The low levels of an electron and 4 charges in a centred triangle

Centre 1 (charge 8) is at (0,0,0); centres 2–4 (charge −0.5) are at height z = 0, 2.5 from the z axis, at azimuths 0°, 120° and 240°. They are held fixed. An electron in ℝ³, at distances r₁, …, r₄ from them, has H = −½Δ − 8/r₁ + 0.5/r₂ + 0.5/r₃ + 0.5/r₄ in atomic units. Which levels lie below −2, and in what order?

Bounds are rounded outwards (lower ones down, upper ones up). Gaps come from the printed bounds.

The point group D₃h makes the sites within {2–4} equivalent. Its 6 symmetry sectors are named here by a function that belongs to each, about the centroid, (s) being the invariant one and φ the azimuth; (x,y) and (xz) are 2-fold. The second level of (s) is called 2(s). One s orbital on each of the 4 sites spans 2×(s) and (x,y), and the 12 p orbitals span (s), 3×(x,y), 2×(z), (xz) and (sin 3φ).

Charge 8 alone has shells at −32, −8 and −32/9, and the others add 0.600 at its site. First-order perturbation theory within each shell is uncertified, and its states, described in brackets, needn't resemble the true ones. Matched to each sector's levels by rank, it puts 1(s) (1s) near −31.40, 1(z) (2p) near −7.409, 2(s) (2s) near −7.400, 1(x,y) (2p) near −7.396, 3(s) (mostly 3d) near −3.013, 2(z) (3p) near −3.009, 1(xz) (3d) near −2.976, 2(x,y) (mostly 3p) near −2.966, 4(s) (mostly 3s) near −2.922 and 3(x,y) (mostly 3d) near −2.897.

By Birman–Schwinger, the levels below −(2)²/2 are as many as the eigenvalues above 2 of Σ ZᵢPᵢₙ/n, where Zᵢ is site i's charge and Pᵢₙ projects on its shell n of Sturmians (hydrogen orbitals with exponent 2) in the inner product of −½Δ + 2. Past shell N, 0 ≤ 1/n ≤ 1/(N+1). The count is largest with 1/(N+1) for the charge 8 and 0 for the negative ones, and smallest the other way round. The larger count is finite once 8/(N+1) < 2, from N = 4 on. Interval arithmetic gives these numbers of levels in each sector, and of states in all:
N | (s) | (x,y) | (z) | (xz) | others | states | time
2 | ≥2 | ≥1 | ≥1 | ≥0 | ≥0 | ≥5 | 10 ms
3 | ≥4 | ≥3 | ≥2 | ≥1 | ≥0 | ≥14 | 20 ms
4 | 4 | 3 | 2 | 1 | 0 | 14 | 50 ms
So exactly 14 states, not counting spin, lie below −2.

Moving the exponent from 2 until a count changes encloses each level E.
level | N=4 (0.2 s) | N=8 (0.5 s) | N=13 (5.2 s) | functions | last gap/(−E)
1(s) | [−32.1, −29.6] | [−32.0, −30.6] | [−31.80, −31.11] | 354 | 2%
2(s) | [−7.95, −6.81] | [−7.51, −7.15] | [−7.50, −7.27] | 354 | 3%
3(s) | [−3.50, −2.77] | [−3.13, −2.95] | [−3.042, −2.989] | 354 | 2%
4(s) | [−3.26, −2.63] | [−3.02, −2.82] | [−2.959, −2.877] | 354 | 3%
1(x,y) | [−7.98, −6.83] | [−7.71, −7.25] | [−7.50, −7.35] | 605 | 2%
2(x,y) | [−3.37, −2.71] | [−3.1, −2.9] | [−3.025, −2.946] | 605 | 3%
3(x,y) | [−3.27, −2.61] | [−3.04, −2.81] | [−2.946, −2.877] | 605 | 2%
1(z) | [−8.00, −6.84] | [−7.73, −7.27] | [−7.51, −7.37] | 286 | 2%
2(z) | [−3.37, −2.72] | [−3.14, −2.91] | [−3.08, −2.97] | 286 | 4%
1(xz) | [−3.44, −2.74] | [−3.12, −2.94] | [−3.003, −2.969] | 484 | 1%
Of 35 pairs of levels in different sectors, these columns order 19, 19 and 24. N = 13 proves 1(s) < (1(z), 2(s), 1(x,y), not fully ordered) < (2(z), 3(s), 2(x,y), 1(xz), 4(s), 3(x,y), not fully ordered).

The counts are also what Lehmann's method needs. If (H−λ)(H+2) is negative on the span of m independent trial functions of a sector, the top m of its counted levels lie above λ. With Ritz's upper bounds, even-tempered s, p, d and f Gaussians of that symmetry give
1(s) in [−31.4014, −31.3999], 2(s) in [−7.4015, −7.3999], 3(s) in [−3.0178, −3.0139] and 4(s) in [−2.9327, −2.9284] (122 functions, 7.5 s);
1(x,y) in [−7.39613, −7.39543], 2(x,y) in [−2.9705, −2.9669] and 3(x,y) in [−2.9068, −2.9031] (135 functions, 15 s);
1(z) in [−7.40966, −7.40888] and 2(z) in [−3.0159, −3.0106] (51 functions, 4.1 s);
1(xz) in [−2.9802, −2.9763] (58 functions, 7.5 s).
Taking the better of each pair of bounds, 1(s) < 1(z) < 2(s) < 1(x,y) < (3(s), 2(z), overlapping) < 1(xz) < 2(x,y) < 4(s) < 3(x,y).

The first excitation, to 1(z), costs between 23.9 and 24.0. Among the pairs of levels in different sectors that the first-order estimate orders, these bounds confirm 34 and reverse none.

With all lengths times 1.5, N = 13 gives 1(s) in [−32.00, −31.14], 1(z) in [−7.79, −7.51], 2(s) in [−7.67, −7.44], 1(x,y) in [−7.78, −7.51], 3(s) in [−3.233, −3.146], 2(z) in [−3.25, −3.10], 1(xz) in [−3.228, −3.141], 2(x,y) in [−3.229, −3.129], 4(s) in [−3.19, −3.07] and 3(x,y) in [−3.22, −3.08]. These enclosures don't show that any pair changes order.